The 5fσ level of OB¹²⁺ at R = 2.5 bohr

An electron in ℝ³ has H = −½Δ − 8/r_A − 5/r_B in atomic units, with A and B fixed 2.5 apart. In ξ = (r_A+r_B)/2.5 and η = (r_B−r_A)/2.5, 5fσ has axial angular momentum m = 0, one node in ξ and 3 nodes in η. We enclose the 5fσ eigenvalue E.

Bounds are rounded outwards (lower ones down, upper ones up). Gaps and percentages come from the printed numbers, unless stated otherwise.

At R = 0 the level is the 5f state of charge 13, at −169/50. 2sσ, 3pσ, 4dσ and 5fσ never cross, so at large R they end at −8 (n = 2 on A), −32/9 (n = 3 on A), −25/8 (n = 2 on B) and −2 (n = 4 on A), 5fσ with parabolic numbers n₁ = 1, n₂ = 2.

With E = −(8/25)p², 2r_Ar_B(H−E) splits into
X = −∂(ξ²−1)∂ + p²(ξ²−1) − 32.5ξ on ξ > 1 and Y = −∂(1−η²)∂ + p²(1−η²) − 7.5η on |η| < 1.
Let α be X's second eigenvalue, and β Y's fourth. Both grow with p, and they cancel at the p of 5fσ. So any p and λ with α ≥ λ ≥ −β prove E ≥ −(8/25)p², and the reverse inequalities prove the reverse.

For a lower bound take p = 3.67 and λ = −19.5, and put ν = 32.5/2p = 1625/367 and x = 7.34(ξ−1). Expand in Laguerre functions, f = e^(−x/2) Σ cₖLₖ(x). X is the diagonal 14.68(k+1/2) − ν(ν−1) − 32.5, plus D†D with D = x d/dx + x/2 − 1258/367. D†D is a sum of squares that link neighbouring k. Dropping the squares that reach k ≥ 3 can only lower X + 19.5. It leaves a diagonal tail ≥ 23.2 and this form, exact in the proof and rounded here:
−20.84c₀² − 6.158c₁² + 8.522c₂² + (3.428c₀ + c₁)² + (2.428c₁ + 2c₂)².
Gaussian elimination, here and below on the exact form, gives the pivots −9.09 (c₀), 2.03 (c₁), 0.906 (c₂). Each negative one counts an eigenvalue under λ, and with one negative pivot, α ≥ −19.5.

On series Σ (2l+1)uₗPₗ(η) of Legendre polynomials, Y − 19.5 has the form Σ [(2l+1)(l²+l−27)uₗ² + 7.5(l+1)(uₗ−uₗ₊₁)² + 13.4689(l+1)(l+2)(uₗ−uₗ₊₂)²/(2l+3)]. Dropping the squares that reach l ≥ 7 leaves a tail ≥ 29 and this symmetric 7×7 band matrix:
l | diagonal | to l+1 | to l+2 | pivot
0 | −10.52 | −7.5 | −8.979 | −10.5
1 | −36.34 | −15 | −16.16 | −31.0
2 | −35.43 | −22.5 | −23.09 | −25.4
3 | −6.406 | −30 | −29.93 | 14.8
4 | 64.32 | −37.5 | −36.73 | 72.8
5 | 145.4 | −45 | – | 26.9
6 | 276.7 | – | – | 33.2
With 3 negative pivots, β ≥ 19.5 and E ≥ −(8/25)(3.67)² ≥ −4.32.

For an upper bound keep every square, but set the coefficients with k ≥ 3 or l ≥ 7 to zero, which can only raise α and β. At p = 3.62, λ = −19.6 and ν = 1625/362, X + 19.6 gives
−21.32c₀² − 6.842c₁² + 7.638c₂² + (3.489c₀ + c₁)² + (2.489c₁ + 2c₂)² + (1.489c₂)²,
with pivots −9.15 (c₀), 1.68 (c₁), −0.862 (c₂), so α < −19.6. Y − 19.6 gives Σ [(2l+1)(l²+l−27.1)uₗ² + 7.5(l+1)(uₗ−uₗ₊₁)² + 13.1044(l+1)(l+2)(uₗ−uₗ₊₂)²/(2l+3)]:
l | diagonal | to l+1 | to l+2 | pivot
0 | −10.86 | −7.5 | −8.736 | −10.9
1 | −37.07 | −15 | −15.73 | −31.9
2 | −36.80 | −22.5 | −22.46 | −27.3
3 | −8.354 | −30 | −29.12 | 11.4
4 | 61.80 | −37.5 | −35.74 | 60.3
5 | 185.9 | −45 | – | 15.4
6 | 375.9 | – | – | −172
With 4 negative pivots, β < 19.6 and E < −4.19.

Keeping N Laguerre and L Legendre terms, and tuning p, gives these bounds on E. The spreads are the distances between the two bounds on α, and on β, at the true p.
N | L | α spread | β spread | lower | upper | gap/(−E) | time
0 | 0 | – | – | −10.1 | none | – | 6 ms
3 | 5 | 0.2 | 2 | −4.51 | −4.09 | 9.9% | 7 ms
3 | 7 | 0.2 | 0.3 | −4.289 | −4.210 | 1.9% | 8 ms
4 | 9 | 0.0005 | 0.002 | −4.22468 | −4.22424 | 0.010% | 8 ms
5 | 11 | 7×10⁻⁷ | 6×10⁻⁶ | −4.2242890 | −4.2242878 | 2.8×10⁻⁵% | 8 ms
6 | 13 | 7×10⁻⁹ | 6×10⁻⁹ | −4.2242879564 | −4.2242879542 | 5.2×10⁻⁸% | 8 ms
The first row, with no squares, solves 6p + 16.25/p − 264.0625/p² = 28. With long cuts but one whole group of squares omitted, the bound is −6.08 without p²(1−η²) (44% too low), −5.72 without 7.5(1−η) (35% too low) and −5.07 without D†D (20% too low).

Uncertified, the eigenfunctions of X and Y for 5fσ have ⟨ξ⟩ = 1.500, ⟨ξ²⟩ = 2.438, ⟨η⟩ = −0.115 and ⟨η²⟩ = 0.395. So ⟨1/r_A⟩ = (4/5)(1.500 − 0.115)/(2.438 − 0.395) = 0.542, ⟨1/r_B⟩ = (4/5)(1.500 + 0.115)/(2.438 − 0.395) = 0.632. Their unrounded values give ⟨−½Δ⟩ = 3.27 and, by the virial theorem, dE/dR = 0.38.

Changing the number of ξ nodes from 1, cuts that reach a gap of 0.01% before rounding give:
level | ξ, η nodes | p | N | L | E
4fσ | 0, 3 | 4.8 | 3 | 10 | [−7.2726, −7.2723]
5fσ | 1, 3 | 3.6 | 4 | 10 | [−4.2244, −4.2242]
6fσ | 2, 3 | 2.9 | 5 | 9 | [−2.7651, −2.7647]
7fσ | 3, 3 | 2.5 | 7 | 8 | [−1.9589, −1.9587]
8fσ | 4, 3 | 2.1 | 8 | 8 | [−1.4647, −1.4646]
Written as −169/(2(n−δ)²), their midpoints have the quantum defects δ ≈ 0.591, 0.527, 0.472, 0.432 and 0.404.